Weighted clusters for the mixed-spin (1, 1/2) Heisenberg model on a 1/8-depleted square lattice, J = (−1, 0.2)

Spins 1 (A sites) and 1/2 (B and C sites) sit on an infinite square lattice with 1/8 of its sites removed. Its 2D cell has seven sites (A1, A2, B, C1 to C4), and C4(1,0) is C4 shifted by (1,0) cells. Each cell's twelve bonds form two symmetry classes:
class 1, J₁ = −1: A1–C1, A1–C2, A1–C3, A1–C4(1,0), A2–C1, A2–C2(0,−1), A2–C3(−1,−1), A2–C4 (making a connected net)
class 2, J₂ = 0.2: B–C1, B–C2, B–C3(−1,0), B–C4 (making four-arm stars)
H = Σ J Sᵢ·Sⱼ counts each bond once, with ħ = 1. Bound the ground-state energy per site, e.

Bounds are rounded outwards (lower ones down, upper ones up), and a tiny safety margin can shift even round values. Gaps and percentages come from the printed numbers.

Let c₁, c₂ be the means of ⟨S·S⟩ over each class. Then e = −(8/7)c₁ + (4/35)c₂. Adding angular momenta shows −c₁ ≥ −1/2 on a bond and 4c₂ ≥ −3/2 on a four-arm star (B, C1, C2, C4, C3(−1,0)). Multiplying by 8/7 and 1/35 and summing gives e ≥ −0.6143.

Any state bounds e from above. These repeat a unit along the given cell vectors, perhaps with commuting or disjoint gates on top, so that interval arithmetic can evaluate them on the infinite lattice.
optimized unit | repeated by | e ≤
seven unentangled spins | (1,0) (0,1) | −0.6 + 10⁻⁶
seven spins with 12 commuting gates exp(−iθSᶻSᶻ), one a bond, in local axes | (1,0) (0,1) | −0.6024
one 14-site, one 13-site and one 1-site cluster | (2,0) (1,−2) | −0.6022
one 11-site and one 10-site cluster joined by four 4-site and one 3-site gate | (1,1) (1,−2) | −0.6037

For Anderson's cluster bound, spread one cell's total couplings, −8 for c₁ and 0.8 for c₂, over the matching terms in a cluster, to make an operator W. Averaged over its symmetry copies, ⟨W⟩ = 7e in the ground state, so e ≥ λ/7 for its lowest eigenvalue λ. The weights can be tuned, and other terms added with weights that cancel over equivalent places, since neither changes that average. These are six of 45 clusters tried with tuned weights, each the best trade-off of bound and simplicity in its size range, except V, picked as a weaker contrast:
I, C1 with its three neighbours: C1, B, A1, A2
II, a square with two of its six neighbours: A1, C1, B, C2, A2, A2(0,1)
III, B with three of its four neighbours and four further sites: B, C1, C2, C4, A1, A2, A1(−1,0), A2(0,1)
IV, B with its four neighbours and four further sites: B, C1, C2, C4, C3(−1,0), A1, A2, A1(−1,0), A2(0,1)
V, A1 with its four neighbours and six further sites: A1, C1, C2, C3, C4(1,0), B, B(1,0), C4, C1(1,0), C2(1,0), C3(−1,0)
VI, a square with its six neighbours and three further sites: A1, C1, B, C2, C4, C3(−1,0), A1(−1,0), A2, A2(0,1), C3, C4(1,0), C1(−1,0), C2(−1,0)

The table has certified lower bounds on e, with the number of free weights in brackets. The gap is from a row's best bound to the best trial state's energy, relative to that energy's magnitude, 0.6037.
cluster | sites | bonds by class | equal weights | tuned weights | added pair terms | added four-site terms | gap | seconds
I | 4 | 2+1 | −0.6136 | none free | none free | none free | 1.6% | <0.1
II | 6 | 4+2 | −0.6090 | −0.6089 (1) | −0.6089 (2) | −0.6089 (3) | 0.86% | <0.1
III | 8 | 6+3 | −0.6069 | −0.6067 (3) | −0.6067 (10) | −0.6067 (64) | 0.50% | 0.2
IV | 9 | 8+4 | −0.6060 | none free | none free | none free | 0.38% | <0.1
V | 11 | 4+8 | −0.6103 | −0.6080 (1) | −0.6074 (3) | −0.6074 (8) | 0.61% | 0.4
VI | 13 | 12+4 | −0.6061 | −0.6058 (2) | −0.6058 (8) | not run | 0.35% | 7
On VI, tuned weights close 13% of the gap from −0.6061 and added pair terms none. The 9 sites of IV beat the 11 of V by 0.0014.

Number the sites of IV from 1 to 9. Equal weights put −1 for c₁ on 2–6, 2–7, 3–6, 3–9, 4–7, 4–8, 5–8, 5–9; 0.2 for c₂ on 1–2, 1–3, 1–4, 1–5. For total Sᶻ = 7/2, 9/2, 11/2, 13/2, W's lowest levels are −4.2419, −4.2419, −4.2419, −3.8000, and no other sector goes below the least of them. Interval Cholesky factorization proves W ≥ −4.2419, so e ≥ −0.6060.

The best lower bound is the table's entry for VI with tuned weights, whose certificate isn't printed. So −0.6058 ≤ e ≤ −0.6037. Quantum Monte Carlo on 1008 sites at temperature 1/20 gives an uncertified −0.6039 ± 0.0001.

Reusing cluster IV, without added terms, at other values of J₂ gives these bounds, beside its uncertified means:
J₂ | e ≥ | c₁ | c₂
−0.4 | −0.6286 | 0.50 | 0.25
−0.2 | −0.6001 | 0.50 | 0.25
0 | −0.5715 | 0.50 | −0.02
0.4 | −0.6425 | 0.50 | −0.33
0.6 | −0.6804 | 0.49 | −0.34
1 | −0.7589 | 0.49 | −0.35
Used as a trial state at another J₂, the original ground state has energy e + ((4/7)c₂)(J₂ − 0.2), which can't be below that row's bound. Since e ≤ −0.6037, J₂ = 0.6 gives c₂ ≥ (−0.6804 + 0.6037)/(8/35) ≥ −0.336 and J₂ = 0 gives c₂ ≤ (−0.5715 + 0.6037)/(−4/35) ≤ −0.281.